Au⁶⁺ with a weaker or stronger exclusion principle

The gold ion Au⁶⁺ has 73 electrons and a fixed nucleus, with H = Σᵢ(−½∇ᵢ² − 79/rᵢ) + W (continuum, nonrelativistic, atomic units), where W sums 1/rᵢⱼ over 2628 pairs. Suppose that the electrons were fermions with g spin states: g = 2 is the real case, and g = 73 has the same lowest energy as bosons. Bound the lowest energy E(g) for g = 1, 2, 3, 4, 6 and 73.

Bounds on energies and on their ratios are rounded outwards (lower ones down, upper ones up). Gaps and percentages come from the printed numbers.

Without W, shell n holds gn² particles at −3120.5/n²:

g | shell populations | Σ 1/(2n²) | E(g) ≥
1 | 1, 4, 9, 16, 25, 18 | 11/4 | −17163
2 | 2, 8, 18, 32, 13 | 213/50 | −26587
3 | 3, 12, 27, 31 | 175/32 | −34131
4 | 4, 16, 36, 17 | 209/32 | −40762
6 | 6, 24, 43 | 151/18 | −52356
73 | 73 | 73/2 | −227797

Smearing the 73 electrons to Gaussians of width s lowers their repulsion, and their difference from a screening charge (charges q shaped like exp(−r²/a²)) has a positive Coulomb energy. Dropping that square gives Onsager's inequality W ≥ Σᵢu(rᵢ) − D, with u(r) = maxₛ[Σq erf(r/√(a² + s²))/r − 1/(√(2π)s)] and D = ΣΣqq′/√(π(a² + a′²)). That leaves independent electrons, whose lowest levels we add up. This holds for every g, with g(2l + 1) places in each level of −½∇² − 79/r + u.

For g = 1, (q, a) = (3.6, 0.041), (13.5, 0.15), (29.6, 0.44), (26, 1.2) gives D ≤ 4319.57 and, per electron, the lower bounds 1s −2856.83, 2s −554.48, 2p³ −546.17, 3s −166.94, 3p³ −162.06, 3d⁵ −152.53, 4s −55.63, 4p³ −52.89, 4d⁵ −47.55, 4f⁷ −39.83, 5s −18.41, 5p³ −16.97, 5d⁵ −14.21, 5f⁷ −10.31, 6s −6.16, 5g⁹ −5.52, 6p³ −5.51, 6d⁵ −4.31, 6f⁷ −2.78, 7s −2.55, 7p −2.30, so E(1) ≥ −7527.22 − 4319.57 ≥ −11847. Hartree–Fock for 1s 2s 2p³ 3s 3p³ 3d⁵ 4s 4p³ 4d⁵ 4f⁷ 5s 5p³ 5d⁵ 5f⁷ 5g⁹ 6s 6p³ 6d⁵ 6f⁷ 7s 7p gives E(1) ≤ −11694.

For g = 2, (q, a) = (3.8, 0.027), (14.8, 0.1), (32.5, 0.31), (21.6, 0.81) gives D ≤ 6872.64 (the unrounded sum of self-energies near 213, 874, 1359, 230 and cross terms near 613, 448, 114, 1666, 442, 913) and, per electron, the lower bounds 1s² −2714.53, 2s² −460.24, 2p⁶ −444.18, 3s² −111.94, 3p⁶ −104.03, 3d¹⁰ −88.89, 4s² −27.28, 4p⁶ −23.79, 4d¹⁰ −17.25, 4f¹⁴ −8.40, 5s² −7.13, 5p⁶ −5.93, 5d⁵ −3.92, so E(2) ≥ −11308.42 − 6872.64 ≥ −18182. Hartree–Fock for [Xe] 4f¹⁴ 5d⁵ gives E(2) ≤ −17856.

For g = 3, (q, a) = (2.5, 0.017), (9.5, 0.055), (26.9, 0.16), (32.9, 0.52) gives D ≤ 8765.81 and, per electron, the lower bounds 1s³ −2605.61, 2s³ −398.56, 2p⁹ −375.95, 3s³ −84.16, 3p⁹ −74.47, 3d¹⁵ −56.20, 4s³ −18.22, 4p⁹ −14.78, 4d¹⁵ −8.81, 5s³ −5.33, 5p −4.44, so E(3) ≥ −14502.03 − 8765.81 ≥ −23268. Hartree–Fock for 1s³ 2s³ 2p⁹ 3s³ 3p⁹ 3d¹⁵ 4s³ 4p⁹ 4d¹⁵ 5s³ 5p gives E(3) ≤ −22797.

For g = 4, (q, a) = (3, 0.015), (12.9, 0.055), (35, 0.18), (21.8, 0.55) gives D ≤ 10830.85 and, per electron, the lower bounds 1s⁴ −2508.65, 2s⁴ −346.01, 2p¹² −318.14, 3s⁴ −59.87, 3p¹² −49.32, 3d²⁰ −29.84, 4s⁴ −11.54, 4p¹² −8.63, 4d −4.33, so E(4) ≥ −16818.49 − 10830.85 ≥ −27650. Hartree–Fock for 1s⁴ 2s⁴ 2p¹² 3s⁴ 3p¹² 3d²⁰ 4s⁴ 4p¹² 4d gives E(4) ≤ −27036.

For g = 6, (q, a) = (4.7, 0.015), (20, 0.059), (33.9, 0.21), (14.2, 0.41) gives D ≤ 13911.47 and, per electron, the lower bounds 1s⁶ −2358.88, 2s⁶ −280.56, 2p¹⁸ −243.86, 3s⁶ −36.85, 3p¹⁸ −26.07, 3d¹⁹ −8.54, so E(6) ≥ −21078.74 − 13911.47 ≥ −34991. Hartree–Fock for 1s⁶ 2s⁶ 2p¹⁸ 3s⁶ 3p¹⁸ 3d¹⁹ gives E(6) ≤ −34136.

For g = 73, (q, a) = (3.7, 0.0067), (21, 0.014), (33.7, 0.026), (14.5, 0.049) gives D ≤ 88357.63 (the unrounded sum of self-energies near 815, 12567, 17426, 1712 and cross terms near 5649, 5240, 1224, 27042, 6742, 9940) and, per electron, the lower bounds 1s⁷³ −506.22, so E(73) ≥ −36954.06 − 88357.63 ≥ −125312. Hartree–Fock for 1s⁷³ gives E(73) ≤ −119350. By hand, 73 copies of exp(−ζr) with ζ = 79 − 5 × 72/16 = 56.5 give −73ζ²/2 ≤ −116517.

Each gap, split by evaluating the steps in the determinant, against its exchange and self-interaction energy X (uncertified):

g | gap | gap/upper bound's size | smearing loss | dropped square | the rest | X | gap/X
1 | 153 | 1.3% | 56 | 96 | 1 | 265 | 0.58
2 | 326 | 1.8% | 141 | 182 | 3 | 336 | 0.97
3 | 471 | 2.1% | 209 | 258 | 4 | 382 | 1.2
4 | 614 | 2.3% | 272 | 336 | 6 | 425 | 1.4
6 | 855 | 2.5% | 376 | 472 | 7 | 483 | 1.8
73 | 5962 | 5.0% | 2276 | 3635 | 51 | 1203 | 5.0

Thomas–Fermi theory would make E proportional to g^(2/3), which ratios of the bounds can test.

g | (g/2)^(2/3) | E(g)/E(2), certified | that scaling is
1 | 0.630 | 0.643 to 0.664 | too small
3 | 1.310 | 1.253 to 1.304 | too large
4 | 1.587 | 1.486 to 1.549 | too large
6 | 2.080 | 1.877 to 1.960 | too large
73 | 11.003 | 6.564 to 7.018 | too large

So the exclusion principle costs Au⁶⁺ between 101168 and 107456 hartree.